Using the spin of an open shell in a 2-RDM bound: 9 electrons in 7 orbitals of the radical [O]C1=CC1

The radical C₃H₃O (SMILES [O]C1=CC1, with its heavy atoms numbered from the left). Bond lengths in Å: O–C2 1.19; C2–C3 1.35; C3–C4 1.47. We keep 9 electrons in 7 localized ROHF/cc-pVDZ orbitals of the doublet, and freeze the other 20. Filled in the mean field: 1 = sp(O), 2 = σ(C3–C4), 3 = π(O–C2), 4 = p(O). Half filled: 5 = π*(C3–C4). Empty: 6 = π*(O–C2–C3), 7 = σ*(C3–C4).

H = Σ h_pq E_pq + ½ Σ (pq|rs)(E_pq E_rs − δ_qr E_ps), where E_pq = a_p†a_q + b_p†b_q, and a and b annihilate up and down electrons. Our bounds are for this finite model, defined by these rounded integrals, with h_pq = h_qp, (pq|rs) = (qp|rs) = (rs|pq) and all others zero. Repulsion integrals under 10 were replaced by their mean field. All energies are in millihartree.
h11 = −4730, h22 = −3052, h33 = −4128, h44 = −4344, h55 = −2733, h66 = −3232, h77 = −2146, h12 = −7, h13 = 3, h15 = 2, h23 = −24, h24 = −3, h26 = 57, h27 = −58, h34 = −4, h35 = 359, h36 = −451, h45 = −140, h46 = −175, h56 = 344, h57 = −10, h67 = 13
(11|11) = 882, (11|22) = 180, (11|33) = 588, (11|44) = 687, (11|55) = 252, (11|66) = 430, (11|77) = 182, (22|22) = 670, (22|33) = 232, (22|44) = 211, (22|55) = 414, (22|66) = 327, (22|77) = 615, (33|33) = 590, (33|44) = 580, (33|55) = 294, (33|66) = 483, (33|77) = 234, (44|44) = 715, (44|55) = 276, (44|66) = 448, (44|77) = 214, (55|55) = 404, (55|66) = 361, (55|77) = 421, (66|66) = 523, (66|77) = 328, (77|77) = 622
(13|13) = 65, (14|14) = 94, (15|15) = 13, (16|16) = 39, (25|25) = 29, (26|26) = 11, (27|27) = 139, (34|34) = 27, (35|35) = 42, (36|36) = 113, (45|45) = 13, (46|46) = 20, (56|56) = 56, (57|57) = 23
(11|26) = −13, (11|35) = −119, (11|36) = 162, (11|45) = 52, (11|46) = 62, (11|56) = −95, (22|25) = −16, (22|26) = 20, (22|27) = 10, (22|35) = 46, (22|36) = −37, (22|45) = −21, (22|46) = −21, (22|56) = 60, (22|57) = 18, (33|26) = −17, (33|35) = −78, (33|36) = 70, (33|45) = 30, (33|46) = 31, (33|56) = −87, (44|26) = −14, (44|35) = −95, (44|36) = 112, (44|45) = 47, (44|46) = 54, (44|56) = −82, (55|25) = 15, (55|26) = 10, (55|27) = 47, (55|35) = 28, (55|36) = −22, (55|45) = −17, (55|46) = −15, (55|56) = 42, (66|23) = 10, (66|25) = 18, (66|26) = −12, (66|27) = 30, (66|36) = −32, (66|56) = −45, (66|57) = −11, (77|25) = −19, (77|26) = 13, (77|35) = 47, (77|36) = −37, (77|45) = −20, (77|46) = −21, (77|56) = 61
(13|15) = −26, (13|16) = 45, (14|15) = 12, (14|16) = 16, (15|16) = −17, (25|26) = 11, (25|27) = 31, (26|27) = 10, (26|56) = 14, (27|45) = −12, (27|56) = 33, (27|57) = −19, (34|46) = 12, (35|36) = −58, (35|45) = −16, (35|46) = −15, (35|56) = 25, (36|45) = 17, (36|46) = 28, (36|56) = −12, (45|56) = −17, (46|56) = −14

How cheaply can we narrow the window on the energy E of the lowest doublet, and how much comes from its spin alone? The variational 2-RDM (two-electron reduced density matrix) lower bound, or bootstrap, is a semidefinite program. Its unknowns are the one- and two-body moments (expectation values), and it minimizes ⟨H⟩ under conditions that the true state meets. The moments that it finds, the minimizer, need not be those of any state. They can be taken real, and averaged over spin rotations. For an open shell, averaging over rotations makes the program smaller but the bound weaker. We start with the sum rules ⟨N⟩ = 9, ⟨E_pq N⟩ = 9⟨E_pq⟩ and ⟨S²⟩ = ¾, and with ⟨O†O⟩ ≥ 0 for every O that removes two electrons (the P condition), adds two (Q) or moves one (G). Our plan from the start is to take the state with Sz = S in place of the average over rotations. In the first step we compare that with some cheap conditions, and then we set a target for the gap. At each later step we try further conditions, going on to larger ones, up to a limit, if none gains much. We shortlist them by their results, and from that list keep the cheapest that meets the target, or else the cheapest that gains at least half as much as the best.

For orbital 1, say, α1 = a1†a1, β1 = b1†b1, α1′ = 1 − α1, n1 = E11, m1 = 2 − n1, S1 is its spin, and z1, s1 and d1 project on zero, single and double occupation. A configuration lists the number of electrons in each orbital. The upper bound comes from a trial state, here the lowest doublet eigenvector, at −20506.614. Its main configurations, with their weights rounded down, are 2222100 95.9%, 2202120 1.1%, 2022102 0.54%, 2212110 0.53%, 2202210 0.46%, 2221110 0.29%. Numbers are computed in floating point unless they are called proved. Proved bounds are rounded outwards. Unproved energies and gains can be off by 1 in their last digit, as we round them so that they add up. Working uses the printed numbers, an expectation value given without working uses the unrounded moments, and a 0 may be a small number rounded.

Step 1. P, Q and G give −20510.508, which leaves a gap of 3.894. We show a few of the moments, rounded, in units of 10⁻⁴. We mostly pick ones that differ a lot from the trial state's, or that a test below depends on.
moment | meaning | trial state | minimizer
d7 | σ*(C3–C4) doubly occupied | 59 | 70
m2n6 | holes in σ(C3–C4) times electrons in π*(O–C2–C3) | 21 | 191
n6n7 | electrons in π*(O–C2–C3) times electrons in σ*(C3–C4) | 15 | 157
S3·S7 | spin correlation of π(O–C2) and σ*(C3–C4) | 0 | 9
S5·S7 | spin correlation of π*(C3–C4) and σ*(C3–C4) | 0 | 26
E63² | a pair from π(O–C2) to π*(O–C2–C3) | −2124 | −2255
E72² | a pair from σ(C3–C4) to σ*(C3–C4) | −1497 | −1592
Against the trial state, the minimizer changes the terms of H that move no electrons by +5.42. Among the others, it saves most on moving a pair from π(O–C2) to π*(O–C2–C3) (−1.48), then a pair from σ(C3–C4) to σ*(C3–C4) (−1.32), then two electrons from σ(C3–C4) and π*(C3–C4) to π*(O–C2–C3) (−1.27).

In this step we search separately for inequalities that involve the total spin, and reserve up to two numbered tests for them, even if other kinds of test promise more. To find the other numbered tests, we scan thousands of simple inequalities and equations at the minimizer, and pick a few that it breaks, favouring short ones with a large estimated gain.

(1) Let T = S2 + S7, the spin of σ(C3–C4) and σ*(C3–C4), and R = S − T. They must couple to spin ½, so T·S = ½(S² + T² − R²) is 0 if T² = 0, and otherwise has these ranges: T² = ¾, −¼ to ¾; T² = 2, −½ to 1. So T² − T·S ≥ 0.
⟨T·R⟩ = ⟨S1·S2 + S2·S3 + S2·S4 + S2·S5 + S2·S6 + S1·S7 + S3·S7 + S4·S7 + S5·S7 + S6·S7⟩ = 0 + (−6) + 2 + 8 + 2 + 0 + 9 + 0 + 26 + 1 = 42
With T·S = T² + T·R, ⟨T² − T·S⟩ = ⟨−T·R⟩ = −42, which is impossible. The trial state gives 0.6.

(2) While σ*(C3–C4) holds one electron, the other orbitals have spin 0 or 1, to make ½ in all. Then S7·S = ½(S² + S7² − (S − S7)²) is ¾ or −¼. So S7·S ≤ ¾ s7.
⟨S7·S⟩ = ⟨¾ s7 + S1·S7 + S2·S7 + S3·S7 + S4·S7 + S5·S7 + S6·S7⟩ = ¾(22) + 0 + (−11) + 9 + 0 + 26 + 1 = 41.5
⟨¾ s7 − S7·S⟩ = ¾(22) − 41.5 = −25, which is impossible. The trial state gives 8.5. Mixing in 25/33.5 ≈ 75% of the trial state would repair it, so alone it can close at most that much of the gap.

(3) The spin of π*(C3–C4) can couple to σ*(C3–C4) only while that holds one electron, and S5·S7 is −¾ in a singlet and ¼ in a triplet. So S5·S7 ≤ ¼ s7.
⟨¼ s7 − S5·S7⟩ = ¼(22) − 26 = −20.5, which is impossible. The trial state gives 4.3.

Erdahl's T1 condition is ⟨O†O + OO†⟩ ≥ 0 for any sum O of products of three annihilators. The three-body terms cancel. T2 is like T1, but for products of a creator followed by two annihilators. Braces limit O to some orbitals. Three sets in braces give the orbitals for each of O's three factors. Doublet or quartet limits O to that spin. We can ask that a few orbitals have a positive reduced density matrix, with only the electron numbers and spins that the other orbitals can complete. Its higher moments are new unknowns, shared with any other condition on those orbitals.
A condition's cost is its number of Lagrange multipliers: one for an equation or inequality, and r(r + 1)/2 for each spin block with r rows, which makes 3724 for P, Q and G. Its least eigenvalue is that of its matrix at the current minimizer, in the moments' units, with a row for each distinct product of operators. Its gain is the rise in the bound when we add it and solve again. A density matrix has a row for each allowed state. Higher moments are chosen to make the least eigenvalue as large as possible, even where kept conditions share them.
Instead of averaging over rotations, we can take the member |ψ⟩ of the multiplet with Sz = S. Its up and down moments are then separate unknowns, the sum rules say that N↑ − 5, N↓ − 4 and S₊ = Σ a_p†b_p annihilate it, and each block has one change in Sz instead of one spin.
To search for good orbitals for a type of condition, we estimate the gains of many choices, solve with up to three of the most promising, and list the best. Other candidates may just take the orbitals of a numbered test. In all we solve with 16 conditions, and list 10.
condition | cost | least eigenvalue | gain
(1) alone | 1 | – | 0.201
(2) alone | 1 | – | 0.047
(2) for every choice of orbitals | 7 | – | 0.062
density matrix of {5,7} | 15 | −11 | 0.113
(1) for every choice of orbitals | 21 | – | 0.210
T2 on {2,5,6}†{2}{4,5,6,7} | 378 | −33 | 0.713
T1 on {2,3,5,6,7} | 875 | −52 | 1.905
doublet T1 on {2,5,6}{3,6,7}{3,4,5,6,7} | 1275 | −50 | 2.007
T1 on {2,5,6}{3,5,6}{2,3,4,6,7} | 1312 | −57 | 2.098
P, Q and G for Sz = S | 10675 | – | 2.937
Taking Sz = S gains most in this table, but we put a low cap on the others' cost. Adding all of T1 instead would gain 2.707 at a cost of 6958. As planned, we take Sz = S from now on, and the gap falls to 0.957. We set a target of 0.1.

Step 2.
moment | meaning | trial state | minimizer
m2n6 | holes in σ(C3–C4) times electrons in π*(O–C2–C3) | 21 | 118
m2n7 | holes in σ(C3–C4) times electrons in σ*(C3–C4) | 253 | 269
α4 − β4 | spin density of p(O) | 34 | 44
α5 − β5 | spin density of π*(C3–C4) | 9775 | 9758
E62E65 | electrons from σ(C3–C4) to π*(O–C2–C3) and from π*(C3–C4) to π*(O–C2–C3) | −98 | −229

The negative eigenvalues of the whole T1 matrix, over spin orbitals, add up to −387 in those units, with most weight on products of the orbitals 257 (12%), 267 (11%), 237 (7%) and 356 (4%). Those of T2 add up to −2193, led by 6†27 (4%), 2†26 (3%), 2†25 (3%) and 2†27 (3%).

(4) This tests the amplitude for moving two electrons from σ(C3–C4) and π*(C3–C4) to p(O) and π*(O–C2–C3) with the T1 operators u = b2b5b7 and v = b4b6b7, writing (u,v) for ⟨u†v + vu†⟩.
(u,u) = ⟨β2β5β7 + β2′β5′β7′⟩ = ⟨β2′ − β2′β5 − β2′β7 + β5β7⟩ = 75 − 29 − 67 + 16 = −5, which is already impossible
(v,v) = ⟨β4β6β7 + β4′β6′β7′⟩ = ⟨β4′ − β4′β6 − β4′β7 + β6β7⟩ = 71 − 34 − 11 + 20 = 46
(u,v) = ⟨b4†b6†b5b2⟩ = 13
For O = 6u − v, (O,O) = 36(−5) + 46 − 12(13) = −290, which is impossible. The trial state gives 28.6.

(5) In a doublet, the spins of π*(C3–C4) and π*(O–C2–C3) are correlated equally along every axis, since S5·S6 − 3 S5z S6z has spin 2, which can't couple ½ to ½.
⟨S5·S6 − 3 S5z S6z⟩ = ⟨−½ α5α6 + ½ β5α6 + ½ α5β6 − a5†b6†b5a6 − ½ β5β6⟩ = −½(201) + ½(114) + ½(176) − 35 − ½(33) = −7, which is impossible.

T2′ extends T2 by letting each of its two squares add its own single annihilators, on any of the same orbitals, to O. Spin-resolved P, Q and G count only the part of O|ψ⟩ whose spin equals its Sz = M ≥ 0. With O′ = [S₊, O] and O″ = [S₊, O′], its squared norm is ⟨O†O⟩ − ⟨O′†O′⟩/(2M + 2) + ⟨O″†O″⟩/(2(2M + 2)(2M + 3)). The quadrupole sum rules say that all two-body operators of spin 2 have zero expectation in a doublet.
We solve with 16 conditions, and list 11.
condition | cost | least eigenvalue | gain
(4) alone | 1 | – | 0.055
(4) with any coefficients | 3 | −8.1 | 0.066
T1 on {2,5,7} | 92 | −5.2 | 0.101
T2 on {2,6} | 116 | −17 | 0.011
quadrupole sum rules | 231 | – | 0.150
T1 on {7}{2,3,7}{5,6,7} | 292 | −21 | 0.204
T2′ on {2,5,6}†{2}{2,6,7} | 912 | −19 | 0.084
T2 on {2,3,4,5,6}†{7}{2,5} | 1040 | −20 | 0.136
spin-resolved Q | 1456 | −10 | 0.040
spin-resolved P | 1456 | −6.4 | 0.020
spin-resolved G | 6076 | −18 | 0.280
We keep the quadrupole sum rules, and the gap falls to 0.807.

Step 3. The unit is now 10⁻⁵.
moment | meaning | trial state | minimizer
z2 | σ(C3–C4) empty | 634 | 676
m2n6 | holes in σ(C3–C4) times electrons in π*(O–C2–C3) | 211 | 1050
m2n7 | holes in σ(C3–C4) times electrons in σ*(C3–C4) | 2526 | 2672
α4 − β4 | spin density of p(O) | 337 | 408
α5 − β5 | spin density of π*(C3–C4) | 97754 | 97605

The negative eigenvalues of T1 add up to −2686, led by 257 (13%), 267 (10%), 237 (7%) and 277 (5%). Those of T2 add up to −15566, led by 6†27 (4%), 2†26 (3%), 2†27 (3%) and 2†25 (3%).

(6) X = β5 + β7 − β2′ takes integer values, so X(X − 1) ≥ 0.
⟨½X(X − 1)⟩ = ⟨β2′ − β2′β5 − β2′β7 + β5β7⟩ = 742 − 234 − 672 + 132 = −32, which is impossible. The trial state gives 16. So alone it can close at most 32/48 ≈ 67% of the gap.

(7) This tests the amplitude for moving an electron from π*(O–C2–C3) to σ*(C3–C4) with the T2 operators u = a2†b2b6, v = a2†b2b7 and w = a5†b2b6.
(u,u) = ⟨α2′β2β6 + α2β2′β6′⟩ = ⟨β2′ − α2′β2′ + α2′β6 − β2′β6⟩ = 742 − 676 + 182 − 249 = −1, which is already impossible
(v,v) = ⟨α2′β2β7 + α2β2′β7′⟩ = ⟨β2′ − α2′β2′ + α2′β7 − β2′β7⟩ = 742 − 676 + 595 − 672 = −11, which is already impossible
(w,w) = ⟨β2α5′β6 + β2′α5β6′⟩ = ⟨β6 + β2′α5 − β2′β6 − α5β6⟩ = 1873 + 544 − 249 − 1766 = 402
(u,v) = ⟨b7†b6α2′ − b7†b6β2′⟩ = 6 − 64 = −58
(u,w) = ⟨a5†a2β2′ − a5†a2β6⟩ = 69 − (−30) = 99
(v,w) = ⟨−a5†b7†b6a2⟩ = 21
For O = 3u + 3v − w, (O,O) = 9(−1) + 9(−11) + 402 + 18(−58) − 6(99) − 6(21) = −1470, which is impossible. The trial state gives 457. So alone it can close at most 1470/1927 ≈ 76% of the gap.

We solve with 17 conditions, and list 12.
condition | cost | least eigenvalue | gain
(6) alone | 1 | – | 0.031
(7) alone | 1 | – | 0.013
(7) with any coefficients | 6 | −80 | 0.028
(6) for every choice of orbitals | 35 | – | 0.031
T2 on {2,7} | 116 | −11 | 0.004
T2 on {2,5}†{2}{6,7} | 176 | −83 | 0.047
T1 on {7}{2,6,7}{5,6,7} | 194 | −86 | 0.211
T1 on {2,5,6,7} | 620 | −106 | 0.384
T2′ on {2,3,4}†{2}{6,7} | 854 | −88 | 0.066
spin-resolved P | 1456 | −17 | 0.005
spin-resolved Q | 1456 | −43 | 0.067
spin-resolved G | 6076 | −77 | 0.217
The last addition has raised the gain of spin-resolved Q from 0.040 to 0.067. We keep T1 on {7}{2,6,7}{5,6,7}, and the gap falls to 0.596.

Step 4.
moment | meaning | trial state | minimizer
m2n6 | holes in σ(C3–C4) times electrons in π*(O–C2–C3) | 211 | 1112
m2n7 | holes in σ(C3–C4) times electrons in σ*(C3–C4) | 2526 | 2656
n6n7 | electrons in π*(O–C2–C3) times electrons in σ*(C3–C4) | 155 | 1008
α4 − β4 | spin density of p(O) | 337 | 375
α5 − β5 | spin density of π*(C3–C4) | 97754 | 97654
Against the trial state, the minimizer changes the terms of H that move no electrons by +1.24. Among the others, it saves most on moving two electrons from σ(C3–C4) and π*(C3–C4) to π*(O–C2–C3) and σ*(C3–C4) (−0.20), then a pair from σ(C3–C4) to π*(O–C2–C3) (−0.15), then an electron from π(O–C2) to π*(O–C2–C3) (−0.15).

The negative eigenvalues of T1 add up to −1952, led by 267 (8%), 257 (7%), 237 (7%) and 277 (6%). Those of T2 add up to −11975, led by 6†27 (4%), 5†27 (3%), 2†27 (3%) and 7†27 (3%).

(8) This tests the amplitude for moving an electron from σ(C3–C4) to π*(C3–C4) with the T2 operators u = b6†a2a7, v = b2†a2a7 and w = b6†a5a7.
(u,u) = ⟨α2β6′α7 + α2′β6α7′⟩ = ⟨α7 + α2′β6 − α2′α7 − β6α7⟩ = 744 + 235 − 714 − 249 = 16
(v,v) = ⟨α2β2′α7 + α2′β2α7′⟩ = ⟨α2′ − α2′β2′ − α2′α7 + β2′α7⟩ = 721 − 667 − 714 + 681 = 21
(w,w) = ⟨α5β6′α7 + α5′β6α7′⟩ = ⟨β6 − α5β6 + α5α7 − β6α7⟩ = 1862 − 1784 + 585 − 249 = 414
(u,v) = ⟨b6†b2α2′ − b6†b2α7⟩ = 5 − (−31) = 36
(u,w) = ⟨−a5†a2β6 + a5†a2α7⟩ = −(−21) + 93 = 114
(v,w) = ⟨−a2†b6†b2a5⟩ = 5
For O = 5u − 3v − w, (O,O) = 25(16) + 9(21) + 414 − 30(36) − 10(114) + 6(5) = −1187, which is impossible. The trial state gives 384. So alone it can close at most 1187/1571 ≈ 76% of the gap.

(9) This tests the amplitude for moving two electrons from π*(C3–C4) and π*(O–C2–C3) to σ*(C3–C4) with the T1 operators u = b2a7b7, v = a2b6b7, w = b2b5a6 and x = b2a6b6.
(u,u) = ⟨β2α7β7 + β2′α7′β7′⟩ = ⟨β2′ − β2′α7 − β2′β7 + α7β7⟩ = 7
(v,v) = ⟨α2β6β7 + α2′β6′β7′⟩ = ⟨α2′ − α2′β6 − α2′β7 + β6β7⟩ = 90
(w,w) = ⟨β2β5α6 + β2′β5′α6′⟩ = ⟨β2′ − β2′β5 − β2′α6 + β5α6⟩ = 1331
(x,x) = ⟨β2α6β6 + β2′α6′β6′⟩ = ⟨β2′ − β2′α6 − β2′β6 + α6β6⟩ = 1607
(u,v) = ⟨−a7†b2†b6a2⟩ = −22
(u,w) = ⟨−a7†b7†b5a6⟩ = −129
(u,x) = ⟨a7†b7†b6a6⟩ = 80
(v,w) = 0
(v,x) = ⟨a2†b7†b2a6⟩ = 29
(w,x) = ⟨b6†b5β2′ − b6†b5α6⟩ = 644
For O = 10u + 2v + w − x, (O,O) = 100(7) + 4(90) + 1331 + 1607 + 40(−22) + 20(−129) − 20(80) + 4(0) − 4(29) − 2(644) = −2466, which is impossible. The trial state gives 1893.

We solve with 16 conditions, and list 11.
condition | cost | least eigenvalue | gain
(8) alone | 1 | – | 0.016
(8) with any coefficients | 6 | −33 | 0.018
(9) with any coefficients | 10 | −26 | 0.026
T2 on {1,3} | 116 | −0.34 | 0.001
T1 on {5,7}{2,5,6}{2,6,7} | 526 | −67 | 0.153
T1 on {2,5,6,7} | 620 | −68 | 0.173
T2 on {2,3,5,6}†{7}{2,6,7} | 884 | −45 | 0.079
T2′ on {2,5,6}†{7}{2,5,7} | 912 | −44 | 0.050
spin-resolved P | 1456 | −15 | 0.007
spin-resolved Q | 1456 | −43 | 0.031
spin-resolved G | 6076 | −72 | 0.109
We keep T1 on {5,7}{2,5,6}{2,6,7}, and the gap falls to 0.443.

Step 5. The unit is now 10⁻⁴.
moment | meaning | trial state | minimizer
m2n6 | holes in σ(C3–C4) times electrons in π*(O–C2–C3) | 21 | 83
n6n7 | electrons in π*(O–C2–C3) times electrons in σ*(C3–C4) | 15 | 75
α4 − β4 | spin density of p(O) | 34 | 37
α5 − β5 | spin density of π*(C3–C4) | 9775 | 9766
E72E65 | electrons from σ(C3–C4) to σ*(C3–C4) and from π*(C3–C4) to π*(O–C2–C3) | −418 | −440

The negative eigenvalues of T1 add up to −149, led by 356 (8%), 267 (7%), 237 (7%) and 467 (7%). Those of T2 add up to −936, led by 6†27 (3%), 2†27 (3%), 7†27 (3%) and 2†26 (3%).

We solve with 24 conditions, and list 12. From a long list like this one we also drop some at random, but never the best of all.
condition | cost | least eigenvalue | gain
T2 on {1,5} | 116 | −0.04 | 0.000
T2 on {2,3}†{2}{6,7} | 176 | −2.2 | 0.002
density matrix of {2,6,7} | 218 | – | 0.033
T2′ on {2,3,7}†{2}{7} | 252 | −1.7 | 0.001
spin-resolved Q | 1456 | −2.3 | 0.024
spin-resolved P | 1456 | −0.70 | 0.007
T1 on {2,7}{5,7}{2,3,4,5,6} | 1670 | −7.6 | 0.046
T1 on {2,3,5,6,7} | 2660 | −7.5 | 0.113
spin-resolved G | 6076 | −6.5 | 0.078
T1 on {2,3,4,5,6,7} | 8610 | −14 | 0.238
T2 on {2,3,4,5,6}†{2,6,7}{2,5,6,7} | 12060 | −9.4 | 0.131
T2′ on {2,3,4,5,6}†{2,5,7}{2,5,6,7} | 14736 | −15 | 0.156
We keep T1 on {2,3,4,5,6,7}, and the gap falls to 0.205.

Step 6. The unit is now 10⁻⁵.
moment | meaning | trial state | minimizer
m2n6 | holes in σ(C3–C4) times electrons in π*(O–C2–C3) | 211 | 397
n6n7 | electrons in π*(O–C2–C3) times electrons in σ*(C3–C4) | 155 | 345
α4 − β4 | spin density of p(O) | 337 | 348
α5 − β5 | spin density of π*(C3–C4) | 97754 | 97712
E72E65 | electrons from σ(C3–C4) to σ*(C3–C4) and from π*(C3–C4) to π*(O–C2–C3) | −4178 | −4334

The negative eigenvalues of T1 add up to −111, led by 366 (24%), 177 (15%), 466 (12%) and 566 (10%). Those of T2 add up to −1543, led by 2†17 (7%), 6†36 (3%), 5†36 (3%) and 6†27 (3%).

We solve with 10 conditions, and list 9.
condition | cost | least eigenvalue | gain
density matrix of {1,5,7} | 218 | – | 0.001
spin-resolved P | 1456 | −6.4 | 0.006
spin-resolved Q | 1456 | −3.1 | 0.007
spin-resolved G | 6076 | −12 | 0.034
T2 on {2,3,4,5,6,7}†{2,7}{2,5,6,7} | 11436 | −10 | 0.019
T2′ on {2,4,5,6,7}†{5,6,7}{2,5,6,7} | 14270 | −16 | 0.039
T1 on {2,3,5,6,7}{2,3,5,6,7}{1,3,4,5,6,7} | 15450 | −12 | 0.001
all of T1 | 23016 | −20 | 0.043
T2′ on {3,4,5,6}†{2,3,4,5}{3,4,5,6,7} | 40248 | −17 | 0.050
We keep spin-resolved G, and the gap falls to 0.171.

We stop here, at our limit of six steps.

The bound falls short of the target. All three spin-resolved conditions and the quadrupole sum rules, in place of our additions, would leave 0.570. Leaving out each addition in turn would lose 0.028, 0.000, 0.000, 0.194 and 0.034. For comparison, P, Q and G for Sz = S would leave 0.182 with all of T1 at a cost of 23016, or 0.007 with all of T2′ at a cost of 276276.

For the conditions that we kept, the Lagrange multipliers write H as a constant plus terms with nonnegative expectation values (a sum-of-squares certificate, too long to print). Rounding them and the trial state, checking in exact arithmetic and rounding the result outwards proves −20506.786 ≤ E ≤ −20506.614.
Evaluating the certificate in the trial state shows where the remaining gap is, rounded so as to add up: 0.009 in P, 0.012 in Q, 0.008 in G, 0.052 in T1 on {2,3,4,5,6,7} and 0.090 in spin-resolved G. The other conditions have under 0.001 each.